The first gap of a non-separable three-dimensional optical lattice, without searching the zone

An atom in the infinite continuum has H = −(∂x² + 1.5∂y² + 2∂z²) + V, of period 2π in each coordinate, with

V = −2 C₁ − 1.5 C₂ − 2 C₃ + 0.2 C₄ − 0.5 C₅
C₁ = cos x
C₂ = cos y
C₃ = cos z
C₄ = cos x cos y
C₅ = cos y cos z

All quantities are dimensionless, and Eₙ(k) is the nth Bloch level. Bound Δ = min E₂(k) − max E₁(k).

Bounds are rounded outwards (lower ones down, upper ones up). Percentages and bounds on Δ come from the printed numbers.

First compare with separable potentials. For factors in [−1, 1], a product falls short of 1 by at most the sum of their shortfalls, and is at most the mean of their squares. Both bounds are exact at the origin:

−1 + cos x + cos y ≤ C₄ ≤ 1/2 + (1/4) cos 2x + (1/4) cos 2y
−1 + cos y + cos z ≤ C₅ ≤ 1/2 + (1/4) cos 2y + (1/4) cos 2z
V ≥ V₋ = −0.45 − 1.8 cos x − 1.3 cos y − 0.125 cos 2y − 2 cos z − 0.125 cos 2z
V ≤ V₊ = 0.6 − 2 cos x + 0.05 cos 2x − 2 cos y + 0.05 cos 2y − 2.5 cos z

Their bands are sums of one-dimensional bands, whose edges are periodic or antiperiodic levels. Leaving out the constants:

axis | V₋: band 1 starts above | V₋: band 2 starts above | V₊: band 1 ends below
x | −0.923 | 0.608 | −1.048
y | −0.470 | 0.880 | −0.854
z | −0.781 | 1.220 | −1.038

So E₁ ≤ 0.6 − 1.048 − 0.854 − 1.038 = −2.34 and, exciting along y, E₂ ≥ −0.45 − 0.923 + 0.88 − 0.781 = −1.274. That proves Δ ≥ 1.066.

Next put walls at x, y, z = ±π. Every Bloch state is allowed by free (Neumann) walls, and every state within hard (Dirichlet) walls obeys any Bloch condition. So at all k, E₂ is at least the second free level N₂, and E₁ at most the first hard level D₁. The box's states separate by parity. Term by term V ≥ −(2×1 + 1.5×1 + 2×1 + 0.2×1 + 0.5×1) = −6.2, and subdividing the cell proves V ≥ v = −5.81.

The factor cosⁿ(x/2) vanishes on the walls, and has ⟨−∂x²⟩ = n²/(8n − 4) and ⟨cos hx⟩ = n!²/[(n − h)!(n + h)!]. The product with n = 3, 2 and 2 has kinetic energy 9/20 + 1/2 + 2/3, and ⟨C₁⟩ = 3/4, ⟨C₂⟩ = 2/3, ⟨C₃⟩ = 2/3, ⟨C₄⟩ = 1/2 and ⟨C₅⟩ = 4/9. So D₁ ≤ −2.338.

N₂ is the least of the second all-even free level and the other parities' lowest ones.

In large bases of sines and cosines, Ritz's method and a Schur complement, with V ≥ −5.81 on the omitted functions, give:

walls | first function | its energy | lowest level | second level
free | 1 | 0 | [−2.501, −2.500] | [0.119, 0.120]
free | sin(z/2) | 1.5 | [−0.324, −0.323] | –
free | sin(y/2) | 1.125 | [−0.916, −0.915] | –
free | sin(x/2) | 1.25 | [−0.92691, −0.92690] | –
free | sin(y/2) sin(z/2) | 2.5 | [0.960, 0.961] | –
free | sin(x/2) sin(z/2) | 2.75 | [1.257, 1.258] | –
free | sin(x/2) sin(y/2) | 2.425 | [0.746, 0.747] | –
free | sin(x/2) sin(y/2) sin(z/2) | 3.8 | [2.633, 2.634] | –
hard | cos(x/2) cos(y/2) cos(z/2) | −1.7 | [−2.41207, −2.41206] | –

So N₂ ≥ −0.92691, from the sin(x/2) level, D₁ ≤ −2.41206, and Δ ≥ 1.48515. Conversely, E₂ ≤ −0.92690 at k = (1/2, 0, 0) and E₁ ≥ −2.41207 at (1/2, 1/2, 1/2), so Δ ≤ 1.48517. Reflected in the walls, a box's states are Bloch states, and here the walls lose nothing within the precision. Smaller bases, with at least one function for each level, fall short of that upper bound on Δ as follows.

kinetic energy up to | free functions | N₂ ≥ | D₁ ≤ | Δ ≥ | relative shortfall | time
1 | 9 | −4.90 | −1.69 | −3.21 | 316% | 93 ms
2.5 | 21 | −3.66 | −1.69 | −1.97 | 233% | 0.4 s
5 | 48 | −1.65 | −2.12 | 0.47 | 68% | 0.2 s
10 | 115 | −0.943 | −2.400 | 1.457 | 1.9% | 0.4 s
20 | 287 | −0.92694 | −2.41202 | 1.48508 | 0.0061% | 0.3 s

Moving one pair of walls to 0 and 2π gives N₂ ≥ −2.495 and D₁ ≤ −0.85 for x; N₂ ≥ −2.464 and D₁ ≤ −0.843 for y; N₂ ≥ −2.455 and D₁ ≤ −0.254 for z. Each of these fails to separate the bands.